Boundary terms in a cluster bound for the Kondo–Heisenberg model on the square lattice at n = 1

Spin-½ electrons move on an infinite two-dimensional lattice. Each site i also has a localized spin ½, labelled i′. The bond vectors, in the lattice basis, are (1,0), (0,1). Each site has four bonds.

  H = Σ_bonds [−t T_ij + J′ S_i′·S_j′] + Σ_sites J_K S_i·S_i′,

with T_ij = Σ_σ (c†_iσ c_jσ + h.c.) and S_i the spin at i. Here t = 1, J′ = 2 and J_K = 0.5. There is n = 1 electron per site, and e is the ground-state energy per site.

Take the cluster 00 01 02 11, with sites numbered 1 to 4 in that order. Sites are named by position, so 10 is the site at (1,0). Which equalities between the means of equivalent operators raise its lower bound on e most, starting from equal weights?

Bounds are rounded outwards (lower ones down, upper ones up). Gaps and percentages come from the printed numbers.

Averaging a ground state over the lattice's symmetries keeps its energy and gives equivalent terms equal means. So if a cluster operator h has the same total coefficient, for each type of term, as one cell of H, then e = ⟨h⟩, which is at least the lowest level λ of h over all sectors of particle number and Sᶻ. Particle–hole symmetry makes a chemical potential unnecessary. A cluster's means refer to the lowest state of h, or to a mixture if there are several. The cluster has the bonds 12 23 24. Equal weights give
  h = −(2/3)(T_12 + T_23 + T_24) + 0.125(S_1·S_1′ + S_2·S_2′ + S_3·S_3′ + S_4·S_4′) + (4/3)(S_1′·S_2′ + S_2′·S_3′ + S_2′·S_4′),
and e ≥ −4.0900. The largest sector has 346 states. Some of the means that should agree are (uncertified)
  S_1·S_1′ −0.324, S_2·S_2′ −0.010, S_4·S_4′ −0.324.

Upper bounds come from trial states. Uncorrelated sites, filled at random so as to minimize just the on-site terms, have energy −0.375. A Fermi sea among frozen local spins (hardly any net spin) gives e ≤ −2.6355. Separate strips holding 4/5 of the bonds, in matrix-product states of bond dimension 120, give e ≤ −2.4744. A gap is the distance from a lower bound to −2.6355, relative to the energy −0.375 + 2.6355 = 2.2605 gained over the uncorrelated sites.

If operators F and G are equivalent in the lattice, a multiple of F − G may be added to h, and the best one forces ⟨F⟩ = ⟨G⟩. Below, operators are averaged over the permutations generated by (1 3). We write q_i = n_i − 1 and X_ij = Σ_σ (c†_iσ c_jσ + h.c.)(n_i,−σ − ½). For the five types of operator whose means disagree most, among simple ones on up to three orbitals, imposing just the most violated relation gives
  S_2·S_2′ − S_4·S_4′, with mean 0.314: e ≥ −4.0355;
  q_2² − q_4², with mean 0.230: e ≥ −4.0635;
  q_4² S_2·S_2′ − q_2² S_4·S_4′, with mean 0.186: e ≥ −4.0373;
  S_2′·S_4 − S_1′·S_2, with mean 0.159: e ≥ −4.0403;
  q_2² S_2′·S_4 − q_1² S_1′·S_2, with mean 0.129: e ≥ −4.0221.
Each step below makes such trials and keeps the best, reoptimizing all coefficients. An arrow is a translation, and ~ another symmetry.
step | F | G | their sites | ⟨F⟩, ⟨G⟩ before | both after | lower bound | its rise as a share of the starting gap
1 | q_2² S_2′·S_4 | q_1² S_1′·S_2 | 01 11 ~ 00 01 | 0.082, −0.047 | −0.022 | −4.0221 | 4.7%
2 | S_1′·S_4 | S_1·S_4′ | 00 11 ~ 00 11 | 0.025, −0.200 | −0.075 | −3.9972 | 1.7%
3 | q_1² T_24 | q_4² T_12 | 00 01 11 ~ 11 00 01 | 0.747, 0.187 | 0.542 | −3.9930 | 0.3%
4 | S_2·S_2′ | S_1·S_1′ | 01 → 00 | −0.022, −0.089 | −0.024 | −3.9844 | 0.6%
5 | S_1·S_1′ | S_4·S_4′ | 00 → 11 | −0.024, −0.066 | −0.024 | −3.9821 | 0.2%
6 | q_1² | q_2² | 00 → 01 | 0.561, 0.498 | 0.498 | −3.9820 | 0.01%
7 | X_14 | X_41 | 00 11 ~ 11 00 | 0.034, 0.011 | 0.0001 | −3.9820 | 0%

Steps 1, 2, 3, 6 and 7 bring in operators that h did not contain. Rounded to three decimals, which removes steps 3 and 7, the final certificate adds to h
  0.031(q_2² S_2′·S_4 − q_1² S_1′·S_2) + 0.003(S_1′·S_4 − S_1·S_4′) + 0.361(S_2·S_2′ − S_1·S_1′) + 0.119(S_1·S_1′ − S_4·S_4′) + 0.001(q_1² − q_2²).
With 0, 1, 2, … electrons the lowest levels are about −1.67, −2.86, −3.982, −3.982, −3.982, −3.982, −3.982, −2.86, −1.67. The proved minimum gives e ≥ −3.9822. A separate certificate, not shown, has less rounded coefficients, and its own minimum over all particle numbers gives −3.9820.

Optimizing the weights of H's terms imposes 4 relations and gives −3.9821. Whole families (on any orbitals, primed or not), with P_ij = c†_i↑ c†_i↓ c_j↓ c_j↑ + h.c., Y_ij = Σ_σ (c†_iσ c_jσ + h.c.)(n_i,−σ − n_j,−σ)² and S_ij = ½ c†_i σ c_j + h.c. (σ being the Pauli matrices), add to that:
family | more relations | lower bound | share of that gap closed
+ the families on up to two orbitals together | 12 | −3.9820 | 0.01%
+ the families on up to three orbitals together | 31 | −3.9820 | 0.01%
The families q_k² S_i·S_j, S_i·S_j, q_i², q_i q_j, P_ij, X_ij, Y_ij, q_i² q_j², S_k·S_ij and q_k² T_ij, with 31 relations in all, gain next to nothing alone and have no row. The last row took 0.3 s from a warm start, and the seven chosen relations reach 100% of its gain over their starting point.

The gap 1.3465 of the best bound splits among the terms of H by the difference of their uncertified means:
term | coefficient per site | mean in the bound | in the best trial state | part of the gap
S_i·S_i′ | 0.5 | −0.02422 | −0.04868 | −0.0122
T_ij | −2 | 1.15270 | 0.80562 | 0.6942
S_i′·S_j′ | 4 | −0.41612 | −0.25000 | 0.6645

Result: −3.9820 ≤ e ≤ −2.6355, a gap of 60%. The lower bound comes from the separate certificate for step 7.